Two qubits, and two modes with anisotropic and longitudinal coupling

With Pauli matrices X, Y, Z and untruncated oscillators a and b, in units of a's quantum,
H = 1.5Z₁ + 3Z₂ + a†a + 0.5b†b + [(0.5X₂ − 0.25iY₂)a† + h.c.] + 0.4(Z₁ + Z₂)(b + b†).
Bound the ground energy E from below, by sums of squares and by constraints on the ground state's moments.

Bounds are rounded outwards (lower ones down, upper ones up). Gaps and percentages come from the printed numbers.

H is real and commutes with Z₁ and Z₂(−1)^(a†a). A Ritz state with up to 16 quanta gives E ≤ −5.78699633, which is S ≈ 1.29 below the uncoupled level at −4.500. Dropping the squares A†A with A = 0.5X₂ − 0.25iY₂ + a and 0.5A†A with A = 0.8(Z₁ + Z₂) + b leaves −0.9525 + 1.5Z₁ + 2.75Z₂ − 0.64Z₁Z₂, so E ≥ −5.8425, a gap of 0.043 S.

Any other squares A†A may be dropped too, if what remains acts on the qubits alone. Letting A combine a, a†, b, b† and qubit operators of the same symmetry gives −5.7882, closing 98% of that gap. Further terms in A, the best pair first, with the runners-up in brackets:
iY₂a and iY₂a†: −5.78729, 99% closed (in their place, the pair with iZ₁Y₂a would reach about −5.78729 and that with iY₂b −5.78729).
Z₂b and Z₂b†: −5.7870044, 99.99% closed (in their place, the pair with Z₁Z₂b would reach about −5.7870044 and that with X₂a −5.7872519).

Pruned and rounded, such a certificate is H = R + Σ Qᵢⱼvᵢ†vⱼ, with Q positive semidefinite and given by its lower triangle:
v = (X₂, iY₂, Z₁X₂, iZ₁Y₂, a, a†),
Q = [1.017; −0.682, 0.895; −0.003, 0.266, 0.811; 0.323, −0.043, −0.549, 0.828; 0.445, −0.304, 0.054, 0.055, 0.992; 0.055, −0.054, −0.054, 0.055, 0, 0.008].
v = (Z₁, Z₂, b),
Q = [0.321; 0.32, 0.321; 0.4, 0.4, 0.5].
Expanding reproduces H's terms with oscillators, here up to adjoints:
X₂a: 0.445 + 0.055 = 0.5
iY₂a: 0.304 − 0.054 = 0.25
Z₁b: 0.4
Z₂b: 0.4
a†a: 0.992 + 0.008 = 1
b†b: 0.5
Z₁X₂a: 0.054 − 0.054 = 0
iZ₁Y₂a: −0.055 + 0.055 = 0
What remains is R = −4.201 + 1.592Z₁ + 0.538Z₂ + 0.538Z₁Z₂, whose lowest eigenvalue gives E ≥ −5.793. This short version closes 89% of the first gap.

Allowing every A that is linear in the oscillators is the same as minimizing ⟨H⟩ over moments of degree 2 with all ⟨A†A⟩ ≥ 0, and gives −5.78699695. An eigenstate also has ⟨[H, O]⟩ = 0.
A ground state has ⟨O†[H, O]⟩ ≥ 0 as well, since O cannot lower its energy. The cases that limit the fourth moments are
O = a²: ⟨X₂a†²a − 0.5iY₂a†²a + 2a†²a²⟩ ≤ 0.
O = ab: ⟨0.4(Z₁a†b†a + Z₂a†b†a) + 0.5X₂a†b†b − 0.25iY₂a†b†b + 1.5a†b†ab⟩ ≤ 0.
O = b²: ⟨0.8(Z₁b†²b + Z₂b†²b) + b†²b²⟩ ≤ 0.

In the table O runs over the products whose commutator fits the degree, and ⟨Oᵢ†[H, Oⱼ]⟩ is a positive matrix. A row keeps the bound from a subset of its constraints if that came out higher.
constraints | moments | lower bound | gap/S | time
degree 2: squares | 35 | −5.78699695 | 4.8e-7 | 10 ms
and [H, O] | 35 | −5.78699663 | 2.3e-7 | 10 ms
and O†[H, O] | 35 | −5.78699663* | 2.3e-7 | 30 ms
degree 4: squares alone | 151 | −5.78699695 | 4.8e-7 | 50 ms
and O†[H, O] for O = a², ab, b² | 151 | −5.78699636 | 2.3e-8 | 70 ms
and [H, O] | 151 | −5.78699636* | 2.3e-8 | 80 ms
and O†[H, O] | 151 | −5.78699636* | 2.3e-8 | 0.1 s
*Proved, but the solver was too inaccurate to tell whether these constraints give more.
Squares of degree 4 alone gain nothing, as their quartic terms cannot cancel. The solver's residuals are bounded with the ground state's ‖aᵏψ‖ ≤ 0.75ᵏ and ‖bᵏψ‖ ≤ 1.6ᵏ, which follow from taking those powers for O. Maximizing ⟨H⟩ under the last row's constraints gives E ≤ −5.7869962 with no trial state.

With ⟨H⟩ held below the Ritz bound, the sixth row encloses these moments of the equal mixture of ground states:
moment | first row's optimum (uncertified) | proved
⟨Z₁⟩ | −1.000 | [−1.0000, −0.9999]
⟨Z₂⟩ | −0.998 | [−0.9985, −0.9984]
⟨X₂a⟩ | −0.029 | [−0.0286, −0.0285]
⟨iY₂a⟩ | 0.027 | [0.0273, 0.0274]
⟨Z₁b⟩ | −1.599 | [−1.5988, −1.5987]
⟨Z₂b⟩ | −1.596 | [−1.5964, −1.5963]
⟨a²⟩ | 0.021 | [0.0211, 0.0212]
⟨a†a⟩ | 0.001 | [0.0012, 0.0013]
⟨b†b⟩ | 2.556 | [2.5559, 2.5560]